Weighted Anderson clusters for a spin-½ Heisenberg strip with three sites, two triangles and two squares per cell

Each cell n ∈ ℤ has spins aₙ, bₙ and cₙ of length ½ (ħ = 1), and

H = Σₙ [1.5 (aₙ·bₙ + bₙ·aₙ₊₁) − aₙ·cₙ − cₙ·bₙ₊₁ − aₙ·aₙ₊₁ − bₙ·bₙ₊₁].

Bound the ground-state energy per cell, e, by sharing each coupling among its copies in a finite cluster, equally and then optimally.

Gaps come from the printed, rounded bounds.

If the translates of K add up to H, then e is at least K's lowest level. All bounds are verified and rounded outwards. On the consecutive sites a₁, b₁, c₁, a₂, b₂ (written a₁…b₂), equal shares give

K = (3/4) (a₁·b₁ + a₂·b₂) − a₁·c₁ − c₁·b₂ − a₁·a₂ − b₁·b₂ + (3/2) b₁·a₂.

The sectors of K begin at −2.043 for total spin ½ (5 multiplets), −1.954 for 3/2 (4) and −0.25 for 5/2 (1). The lowest is a root of 16λ³ − 8λ² − 64λ + 39. So e ≥ −2.043.

On a₁…a₃, equal shares give

K = (3/4) (a₁·b₁ + a₂·b₂ + b₁·a₂ + b₂·a₃) − (1/2) (a₁·c₁ + a₂·c₂ + a₁·a₂ + a₂·a₃) − c₁·b₂ − b₁·b₂.

The sectors of K begin at −2.06101 for total spin ½ (14 multiplets), −2.030 for 3/2 (14), −1.373 for 5/2 (6) and −0.25 for 7/2 (1). So e ≥ −2.062.

The lowest multiplet has ⟨a₁·b₁⟩ = −0.57 and ⟨a₂·b₂⟩ = −0.42; ⟨a₁·c₁⟩ = −0.10 and ⟨a₂·c₂⟩ = 0.21; ⟨a₁·a₂⟩ = 0.213 and ⟨a₂·a₃⟩ = 0.238; ⟨b₁·a₂⟩ = −0.36 and ⟨b₂·a₃⟩ = −0.48. To first order, moving part of a positive coupling to a copy with a higher mean, or of a negative coupling to a copy with a lower mean, raises the level. Optimizing and rounding gives

K = 0.4 a₁·b₁ + 1.1 a₂·b₂ − 0.8 a₁·c₁ − 0.2 a₂·c₂ − c₁·b₂ − 1.5 a₁·a₂ + 0.5 a₂·a₃ − b₁·b₂ + b₁·a₂ + 0.5 b₂·a₃.

The sectors of K begin at −1.989 for total spin ½, −1.988 for 3/2, −1.667 for 5/2 and −0.25 for 7/2. So e ≥ −1.989. This cluster's −1.988 in the table below uses the shares before rounding.

Matrix-product states of bond dimension χ give e ≤ −1.703 (χ = 2), −1.799 (χ = 4), −1.826 (χ = 8), −1.837 (χ = 16), −1.841 (χ = 32) and −1.843 (χ = 48). For 12 of the 26 clusters tried, picked by their results, the table has the lower bound with equal shares, that level's total spin, and the bound with optimized shares. A gap is the distance to −1.843 as a fraction of |e| ≈ 1.843.

cluster | spins | states | equal shares | total spin | gap | optimized | gap | time
a₁…b₂ | 5 | 32 | −2.043 | ½ | 11% | −2.043 | 11% | 0.01 s
a₁…c₂ | 6 | 64 | −2.124 | 0 | 15% | −2.043 | 11% | 0.03 s
a₁…a₃ | 7 | 128 | −2.062 | ½ | 12% | −1.988 | 7.9% | 0.04 s
a₁…b₃ | 8 | 256 | −1.962 | 0 | 6.5% | −1.926 | 4.5% | 0.1 s
a₁…c₃ | 9 | 512 | −1.993 | 3/2 | 8.1% | −1.926 | 4.5% | 0.2 s
a₁…a₄ | 10 | 1024 | −1.986 | 1 | 7.8% | −1.919 | 4.1% | 0.3 s
a₁…b₄ | 11 | 2048 | −1.937 | 5/2 | 5.1% | −1.896 | 2.9% | 0.7 s
b₁…c₄ | 11 | 2048 | −2.015 | ½ | 9.3% | −1.919 | 4.1% | 0.9 s
c₁…a₅ | 11 | 2048 | −2.015 | ½ | 9.3% | −1.919 | 4.1% | 0.9 s
a₁…c₄ | 12 | 4096 | −1.959 | 2 | 6.3% | −1.896 | 2.9% | 2 s
a₁…a₅ | 13 | 8192 | −1.952 | 3/2 | 5.9% | −1.890 | 2.6% | 7 s
a₁…b₅ | 14 | 16384 | −1.921 | 3 | 4.2% | −1.878 | 1.9% | 9 s

So −1.878 ≤ e ≤ −1.843. The lower bound comes from the row a₁…b₅, by a separate certificate that is not printed. Optimized, a₁…a₄ already beats the −1.921 of 14 spins with equal shares. On a₁…b₄ optimizing gains 0.041. With the rest kept equal, reweighting aₙ·bₙ and bₙ·aₙ₊₁ alone recovers 50% of the unrounded gain; aₙ·cₙ, cₙ·bₙ₊₁, aₙ·aₙ₊₁ and bₙ·bₙ₊₁ alone, 57% (separate gains need not add up).

On a₁…b₅, the rounded shares below, listed from left to right, prove e ≥ −1.879. This cluster's −1.878 in the table above uses the shares before rounding. At the optimum, some state of the lowest level gives all copies of a term one mean. The means are uncertified.

term | copies' means at equal shares | new shares | common mean at the optimum | trial state
aₙ·bₙ | −0.43, −0.29, −0.27, −0.29, −0.43 | 0.04, 0.41, 0.6, 0.41, 0.04 | −0.363 | −0.340
aₙ·cₙ | 0.18, 0.15, 0.11, 0.05 | −0.09, −0.33, −0.37, −0.21 | 0.105 | 0.107
cₙ·bₙ₊₁ | 0.05, 0.11, 0.15, 0.18 | −0.21, −0.37, −0.33, −0.09 | 0.105 | 0.107
aₙ·aₙ₊₁ | 0.23, 0.19, 0.18, 0.17 | −0.26, −0.45, −0.3, 0.01 | 0.200 | 0.194
bₙ·bₙ₊₁ | 0.17, 0.18, 0.19, 0.23 | 0.01, −0.3, −0.45, −0.26 | 0.200 | 0.194
bₙ·aₙ₊₁ | −0.49, −0.54, −0.54, −0.49 | 0.23, 0.52, 0.52, 0.23 | −0.483 | −0.486

Periodic rings have the uncertified energies per cell −1.9094 for 3 cells (below [−1.878, −1.843]), −1.8866 for 4 (below) and −1.8638 for 5 (inside).

With coupling J on aₙ·bₙ and bₙ·aₙ₊₁, the cluster a₁…a₃ has these rounded best shares. The upper bounds use χ ≤ 16.

J | equal-share bound | shares of aₙ·bₙ | aₙ·cₙ | aₙ·aₙ₊₁ | bₙ·aₙ₊₁ | e ≥ | e ≤
0.375 | −1.089 | 0.25, 0.125 | −1, 0 | −0.75, −0.25 | 0.25, 0.125 | −1.047 | −0.966
0.75 | −1.393 | 0.4, 0.35 | −0.9, −0.1 | −0.9, −0.1 | 0.7, 0.05 | −1.347 | −1.230
2.25 | −2.752 | 0.5, 1.75 | −0.75, −0.25 | −2, 1 | 1.25, 1 | −2.664 | −2.468
3 | −3.454 | 0.5, 2.5 | −0.75, −0.25 | −2.25, 1.25 | 1.5, 1.5 | −3.349 | −3.112